Conserved strings in an Ising model with transverse fields on some sites on a graph of five sites and five bonds

Each site has a spin ½ with Pauli matrices X, Y, Z, and a string is a product of these. Find the lowest eigenvalue E₀, and the next, of
  (a) H = −3Z₁Z₂ − 3Z₂Z₃ − 4Z₂Z₄ − 4Z₂Z₅ − 4Z₄Z₅ − 4X₁ − 2X₄
  (b) H = −Z₁Z₂ − Z₂Z₃ − 3Z₂Z₄ − 3Z₂Z₅ − 4Z₄Z₅ − 4X₁
  (c) H = −Z₁Z₂ − Z₂Z₃ − Z₂Z₄ − 2Z₂Z₅ − 2Z₄Z₅ − X₅
  (d) H = −2Z₁Z₂ − 2Z₂Z₃ − Z₂Z₄ − Z₂Z₅ − 3Z₄Z₅ − 2X₄

Lower bounds are rounded down. Percentages come from the rounded numbers as printed.

(a) A sum Σ aP of mutually anticommuting strings squares to Σ a², so it is at least −√(Σ a²). Splitting the terms into such groups,
  −4X₁ − 3Z₁Z₂ ≥ −√(16 + 9) = −5
  −2X₄ − 4Z₂Z₄ ≥ −√(4 + 16) = −2√5
  −3Z₂Z₃ − 4Z₂Z₅ − 4Z₄Z₅ ≥ −11 (term by term)
and E₀ ≥ −16 − 2√5 ≥ −20.4722.

The independent strings q₁ = Z₂Z₃ and q₂ = Z₂Z₅ commute with each other and with every term, so each can be set to ±1. Since Z₄Z₅ = q₂·Z₂Z₄, Z₂Z₃ = q₁, Z₂Z₅ = q₂,
  H = −3q₁ − 4q₂ − 3Z₁Z₂ − 4X₁ + (−4 − 4q₂)Z₂Z₄ − 2X₄.
Here Z₁Z₂ and X₁ anticommute, and Z₂Z₄ and X₄ anticommute, while the two groups commute. In a sector both groups and their product are traceless, so each gives a square root with either sign.

Each row is a sector. Its lowest level is the constant, if any, minus the length of each vector of coefficients.
q₁ q₂ | constant | coefficients of Z₁Z₂, X₁ | coefficients of Z₂Z₄, X₄ | lowest level
+ + | −7 | (−3, −4) | (−8, −2) | −12 − 2√17 ≈ −20.246
+ − | 1 | (−3, −4) | (0, −2) | −6
− + | −1 | (−3, −4) | (−8, −2) | −6 − 2√17 ≈ −14.246
− − | 7 | (−3, −4) | (0, −2) | 0

Each choice of the q's and of the roots' signs holds two states. So E₀ = −12 − 2√17 ≈ −20.2462, with two states. The next level is −6 − 2√17, and the gap is 6. The first bound was 1.1% too low.

(b) Grouping the terms,
  −4X₁ − Z₁Z₂ ≥ −√(16 + 1) = −√17
  −Z₂Z₃ − 3Z₂Z₄ − 3Z₂Z₅ − 4Z₄Z₅ ≥ −11 (term by term)
and E₀ ≥ −11 − √17 ≥ −15.1232.

The independent strings q₁ = Z₂Z₃, q₂ = Z₂Z₄ and q₃ = Z₂Z₅ commute with each other and with every term, so each can be set to ±1. Since Z₂Z₃ = q₁, Z₂Z₄ = q₂, Z₂Z₅ = q₃, Z₄Z₅ = q₂q₃,
  H = −q₁ − 3q₂ − 3q₃ − 4q₂q₃ − Z₁Z₂ − 4X₁.
Here Z₁Z₂ and X₁ anticommute. In a sector their sum is traceless, and gives a square root with either sign.

q₁ q₂ q₃ | constant | coefficients of Z₁Z₂, X₁ | lowest level
+ + + | −11 | (−1, −4) | −11 − √17 ≈ −15.123
+ + − | 3 | (−1, −4) | 3 − √17 ≈ −1.123
+ − + | 3 | (−1, −4) | 3 − √17 ≈ −1.123
+ − − | 1 | (−1, −4) | 1 − √17 ≈ −3.123
− + + | −9 | (−1, −4) | −9 − √17 ≈ −13.123
− + − | 5 | (−1, −4) | 5 − √17 ≈ 0.877
− − + | 5 | (−1, −4) | 5 − √17 ≈ 0.877
− − − | 3 | (−1, −4) | 3 − √17 ≈ −1.123

Each choice of the q's and of the roots' signs holds two states. So E₀ = −11 − √17 ≈ −15.1231, with two states. The next level is −9 − √17, and the gap is 2. The first bound was already exact.

(c) Grouping the terms,
  −X₅ − 2Z₂Z₅ ≥ −√(1 + 4) = −√5
  −Z₁Z₂ − Z₂Z₃ − Z₂Z₄ − 2Z₄Z₅ ≥ −5 (term by term)
and E₀ ≥ −5 − √5 ≥ −7.2361.

The independent strings q₁ = Z₁Z₂, q₂ = Z₂Z₃ and q₃ = Z₂Z₄ commute with each other and with every term, so each can be set to ±1. Since Z₄Z₅ = q₃·Z₂Z₅, Z₁Z₂ = q₁, Z₂Z₃ = q₂, Z₂Z₄ = q₃,
  H = −q₁ − q₂ − q₃ + (−2 − 2q₃)Z₂Z₅ − X₅.
Here Z₂Z₅ and X₅ anticommute. In a sector their sum is traceless, and gives a square root with either sign.

q₁ q₂ q₃ | constant | coefficients of Z₂Z₅, X₅ | lowest level
+ + + | −3 | (−4, −1) | −3 − √17 ≈ −7.123
+ + − | −1 | (0, −1) | −2
+ − + | −1 | (−4, −1) | −1 − √17 ≈ −5.123
+ − − | 1 | (0, −1) | 0
− + + | −1 | (−4, −1) | −1 − √17 ≈ −5.123
− + − | 1 | (0, −1) | 0
− − + | 1 | (−4, −1) | 1 − √17 ≈ −3.123
− − − | 3 | (0, −1) | 2

Each choice of the q's and of the roots' signs holds two states. So E₀ = −3 − √17 ≈ −7.1231, with two states. The next level is −1 − √17, and the gap is 2. The first bound was 1.6% too low.

(d) Grouping the terms,
  −2X₄ − 3Z₄Z₅ ≥ −√(4 + 9) = −√13
  −2Z₁Z₂ − 2Z₂Z₃ − Z₂Z₄ − Z₂Z₅ ≥ −6 (term by term)
and E₀ ≥ −6 − √13 ≥ −9.6056.

The independent strings q₁ = Z₁Z₂, q₂ = Z₂Z₃ and q₃ = Z₂Z₅ commute with each other and with every term, so each can be set to ±1. Since Z₄Z₅ = q₃·Z₂Z₄, Z₁Z₂ = q₁, Z₂Z₃ = q₂, Z₂Z₅ = q₃,
  H = −2q₁ − 2q₂ − q₃ + (−1 − 3q₃)Z₂Z₄ − 2X₄.
Here Z₂Z₄ and X₄ anticommute. In a sector their sum is traceless, and gives a square root with either sign.

q₁ q₂ q₃ | constant | coefficients of Z₂Z₄, X₄ | lowest level
+ + + | −5 | (−4, −2) | −5 − 2√5 ≈ −9.472
+ + − | −3 | (2, −2) | −3 − 2√2 ≈ −5.828
+ − + | −1 | (−4, −2) | −1 − 2√5 ≈ −5.472
+ − − | 1 | (2, −2) | 1 − 2√2 ≈ −1.828
− + + | −1 | (−4, −2) | −1 − 2√5 ≈ −5.472
− + − | 1 | (2, −2) | 1 − 2√2 ≈ −1.828
− − + | 3 | (−4, −2) | 3 − 2√5 ≈ −1.472
− − − | 5 | (2, −2) | 5 − 2√2 ≈ 2.172

Each choice of the q's and of the roots' signs holds two states. So E₀ = −5 − 2√5 ≈ −9.4721, with two states. The next level is −3 − 2√2, and the gap is 2 − 2√2 + 2√5 ≈ 3.6437. The first bound was 1.4% too low.